Randomly frozen atoms in a harmonic triangular lattice: the zero-point energy

Atoms of mass 1 on an infinite triangular lattice move in two dimensions. A spring along the unit vector d costs ½K(d·(x_i − x_j))², with K = 4 to first neighbours (3 springs per atom) and K = 1 to second neighbours (3 springs per atom). Independently, with probability 1/3, each atom is frozen in place.
Bound the quantum ground-state energy per atom, e, with ħ = 1.

Bounds and ranges, including those in percent, are rounded outwards (lower ends down, upper ends up). Gaps and other percentages come from the printed bounds.

Let ξ = 1 or 0 be the factor on an atom's inverse mass, so that ξ_k = ⟨ξᵏ⟩ = 2/3 for every k ≥ 1. With D the force-constant matrix in mass-weighted coordinates, e = ½ tr √D per atom. This is 3.72502 to 3.72528 if every ξ = 1, and 0 if every ξ = 0. It is jointly concave in the ξ's and, as a trace norm, jointly convex in their square roots. By Jensen's inequality, the uniform crystal with ξ = 2/3 gives e ≤ 3.042, and that with ξ = 4/9 = ⟨√ξ⟩² gives e ≥ 2.483. The latter is also the energy of two pure domains, up to rounding.

At most μ₀ = 4/3 modes per atom can have ω > 0. The moments μ_k = tr Dᵏ per atom are sums over closed walks on the atoms. Staying has the matrix weight Σ K ddᵀ/m, and stepping along a spring −K ddᵀ/m. Using one atom j times brings a factor ξ_j:
μ₁ = 30ξ₁ = 20
μ₂ = 450ξ₂ + 102ξ₁² = 1036/3
μ₃ = 6750ξ₃ + 4590ξ₁ξ₂ − (237/2)ξ₁³ = 58544/9
μ₄ = 101250ξ₄ + 91800ξ₁ξ₃ + 47442ξ₂² + 210ξ₁²ξ₂ + (2499/2)ξ₁⁴ = 3501748/27

Now 2e sums ω over the modes, and μ_k sums ω²ᵏ. By Hölder's inequality, e ≤ ½√(μ₀μ₁) ≤ 2.5820 and e ≥ ½√(μ₁³/μ₂) ≥ 2.4065. Polynomials that are nonnegative for ω ≥ 0 and have no odd power beyond ω, summed over the modes, do better:
(ω − 3)²(ω − 5)²(ω² + 16ω + 79) = ω⁶ − 83ω⁴ + 3811ω² − 15360ω + 17775 ≥ 0, so 30720e ≤ 17775μ₀ + 3811μ₁ − 83μ₂ + μ₃, or e ≤ 2.5314.
ω(ω − 4)⁴(ω³ + 16ω² + 92.8ω + 204.8) = ω⁸ − 67.2ω⁶ + 1792ω⁴ − 28672ω² + 52428.8ω ≥ 0, so 104857.6e ≥ 28672μ₁ − 1792μ₂ + 67.2μ₃ − μ₄, or e ≥ 2.4989.

Such polynomials with n double roots need the moments up to μ_2n, and the best roots are Gauss nodes. The moments are exact, from an expansion in the fluctuations of ξ with the listed number of terms.
n | μ_2n/μ_(2n−1) | terms | e ≥ | e ≤ | gap/upper bound | seconds from n − 1 to n
2 | 19.9 | 3618 | 2.5077 | 2.5293 | 0.85% | 0.01
3 | 21.3 | 44394 | 2.5213 | 2.5256 | 0.17% | 0.1
4 | 22.1 | 493518 | 2.52412 | 2.52512 | 0.040% | 2
In all, 2.52412 ≤ e ≤ 2.52512.

The random mixture lies 1.63% to 1.69% above two pure domains. At other probabilities, with n = 3:
probability | μ₁ | μ₂ | e ≥ | e ≤ | excess over domains
0.1 | 27 | 487.62 | 3.3600 | 3.3758 | 0.2% to 0.7%
0.25 | 22.5 | 394.875 | 2.8248 | 2.8318 | 1.1% to 1.4%
0.5 | 15 | 250.5 | 1.90458 | 1.90594 | 2.25% to 2.34%
0.75 | 7.5 | 118.875 | 0.960837 | 0.960957 | 3.16% to 3.19%
0.9 | 3 | 46.02 | 0.386153 | 0.386161 | 3.657% to 3.667%